Solvable potentials from below for a quartic potential in four dimensions

(a) A particle in four dimensions has H = −∇² + V with V = 4r⁴ + r²/2 − r/4 (ħ²/2m = 1). E₀ < E₁ < … are its levels among radial states. Bound the first levels from below, each by its own solvable potential, and enclose the spacing E₁ − E₀.
(b) E₀ < E₁ < … are its levels with angular momentum ℓ = 3. The rest is as in (a).

Bounds are rounded outwards (lower ones down, upper ones up). Percentages and bounds on E₁ − E₀ come from the rounded numbers as printed.

(a) Here ∇²ψ = ψ″ + 3ψ′/r, with weight r³.

By the min–max principle, V ≥ V₀ + C everywhere puts each level at least C above the matching level of V₀. The best V₀ can differ for each n.

Level n = 0. The harmonic potential V₀ = 25r²/4 has levels eₙ = (5/2)(4n + 4). Since
  V − V₀ + 7/3 = 4r⁴ − 23r²/4 − r/4 + 7/3 = r(r − 5/6)²(4r + 20/3) + (31/12)(r − 17/18)² + 113/3888 ≥ 0
min–max gives E₀ ≥ 10 − 7/3 = 23/3.

Level n = 1. The harmonic potential V₀ = 9r² has levels eₙ = 3(4n + 4). Since
  V − V₀ + 39/8 = 4r⁴ − 17r²/2 − r/4 + 39/8 = (r − 1)²(4r² + 8r + 3/8) + (25/8)(r − 6/5)² ≥ 0
min–max gives E₁ ≥ 24 − 39/8 = 153/8.

Level n = 2. The harmonic potential V₀ = 16r² has levels eₙ = 4(4n + 4). Since
  V − V₀ + 31/2 = 4r⁴ − 31r²/2 − r/4 + 31/2 = (r − 11/8)²(4r² + 11r + 51/16) + 4(r − 393/256)² + 767/16384 ≥ 0
min–max gives E₂ ≥ 48 − 31/2 = 65/2.

Upper bounds. The eigenvalues of H on any two-dimensional subspace, its Ritz values, lie above E₀ and E₁ in turn. Take φ = r³ e^(−6r) and the orthogonal χ = (r − 5/6)φ. Matrix elements are taken as (g, Hh) = ∫(g′h′ + Vgh). Averaging over the normalized φ², ⟨rⁿ⁺¹⟩/⟨rⁿ⟩ = (n + 10)/12, so ⟨1/r²⟩ = 2, ⟨1/r⟩ = 4/3, ⟨r⟩ = 5/6, ⟨r²⟩ = 55/72, ⟨r³⟩ = 55/72, ⟨r⁴⟩ = 715/864, ⟨r⁵⟩ = 5005/5184 and ⟨r⁶⟩ = 25025/20736. Then
  (φ, Hφ) = ⟨4r⁴ + r²/2 − r/4 + 36 − 36/r + 9/r²⟩ = 715/216 + 55/144 − 5/24 + 36 − 48 + 18 = 4097/432
  (φ, Hχ) = ⟨4r⁵ − 10r⁴/3 + r³/2 − 2r²/3 + 869r/24 − 72 + 42/r − 15/(2r²)⟩ = 5005/1296 − 3575/1296 + 55/144 − 55/108 + 4345/144 − 72 + 56 − 15 = 97/648
  (χ, Hχ) = ⟨4r⁶ − 20r⁵/3 + 59r⁴/18 − 13r³/12 + 2647r²/72 − 15577r/144 + 111 − 45/r + 25/(4r²)⟩ = 25025/5184 − 25025/3888 + 42185/15552 − 715/864 + 145585/5184 − 77885/864 + 111 − 60 + 25/2 = 2963/1728
  ‖χ‖² = ⟨r² − 5r/3 + 25/36⟩ = 55/72 − 25/18 + 25/36 = 5/72
The Ritz values solve (E − 4097/432)(E − 2963/120) = 9409/29160, so E₀ ≤ 73819/4320 − √((32849/4320)² + 9409/29160) < 9.5 and E₁ ≤ 73819/4320 + √((32849/4320)² + 9409/29160) < 24.8.

So 7.6 ≤ E₀ ≤ 9.5 and 19.1 ≤ E₁ ≤ 24.8, which gives 9.6 ≤ E₁ − E₀ ≤ 17.2. Numerically (not certified) the levels are 8.72, 22.23 and 38.18, so the lower bounds 7.6, 19.1 and 32.5 miss by 8.3%, 23% and 42% of the first spacing.

(b) Writing ψ = r³Yf(r), with Y a spherical harmonic, makes f a radial function in 10 dimensions, with ∇²f = f″ + 9f′/r and weight r⁹.

Level n = 0. The harmonic potential V₀ = 100r²/9 has levels eₙ = (10/3)(4n + 10). Since
  V − V₀ + 37/5 = 4r⁴ − 191r²/18 − r/4 + 37/5 = 4(r² − 4/3)² + (1/18)(r − 9/4)² + 11/1440 ≥ 0
min–max gives E₀ ≥ 100/3 − 37/5 = 389/15.

Level n = 1. The harmonic potential V₀ = 16r² has levels eₙ = 4(4n + 10). Since
  V − V₀ + 31/2 = 4r⁴ − 31r²/2 − r/4 + 31/2 = (r − 11/8)²(4r² + 11r + 51/16) + 4(r − 393/256)² + 767/16384 ≥ 0
min–max gives E₁ ≥ 56 − 31/2 = 81/2.

Level n = 2. The harmonic potential V₀ = 16r² has levels eₙ = 4(4n + 10). Since
  V − V₀ + 16 = 4r⁴ − 31r²/2 − r/4 + 16 = (r − 7/5)²(4r² + 56r/5 + 401/50) + 127r/500 + 351/1250 ≥ 0
min–max gives E₂ ≥ 72 − 16 = 56.

Upper bounds. Take φ = r⁶ e^(−10r) and the orthogonal χ = (r − 11/10)φ. Averaging over the normalized φ², ⟨rⁿ⁺¹⟩/⟨rⁿ⟩ = (n + 22)/20, so ⟨1/r²⟩ = 20/21, ⟨1/r⟩ = 20/21, ⟨r⟩ = 11/10, ⟨r²⟩ = 253/200, ⟨r³⟩ = 759/500, ⟨r⁴⟩ = 759/400, ⟨r⁵⟩ = 9867/4000 and ⟨r⁶⟩ = 266409/80000. Then
  (φ, Hφ) = ⟨4r⁴ + r²/2 − r/4 + 100 − 120/r + 36/r²⟩ = 759/100 + 253/400 − 11/40 + 100 − 800/7 + 240/7 = 11179/400
  (φ, Hχ) = ⟨4r⁵ − 22r⁴/5 + r³/2 − 4r²/5 + 4011r/40 − 240 + 174/r − 198/(5r²)⟩ = 9867/1000 − 8349/1000 + 759/1000 − 253/250 + 44121/400 − 240 + 1160/7 − 264/7 = −173/400
  (χ, Hχ) = ⟨4r⁶ − 44r⁵/5 + 267r⁴/50 − 27r³/20 + 20231r²/200 − 144121r/400 + 456 − 1188/(5r) + 1089/(25r²)⟩ = 266409/20000 − 108537/5000 + 202653/20000 − 20493/10000 + 5118443/40000 − 1585331/4000 + 456 − 1584/7 + 1452/35 = 100989/40000
  ‖χ‖² = ⟨r² − 11r/5 + 121/100⟩ = 253/200 − 121/50 + 121/100 = 11/200
The Ritz values solve (E − 11179/400)(E − 100989/2200) = 29929/8800, so E₀ ≤ 324947/8800 − √((79009/8800)² + 29929/8800) < 27.8 and E₁ ≤ 324947/8800 + √((79009/8800)² + 29929/8800) < 46.1.

So 25.9 ≤ E₀ ≤ 27.8 and 40.5 ≤ E₁ ≤ 46.1, which gives 12.7 ≤ E₁ − E₀ ≤ 20.2. Numerically (not certified) the levels are 27.51, 44.91 and 63.82, so the lower bounds 25.9, 40.5 and 56.0 miss by 9.3%, 25% and 45% of the first spacing.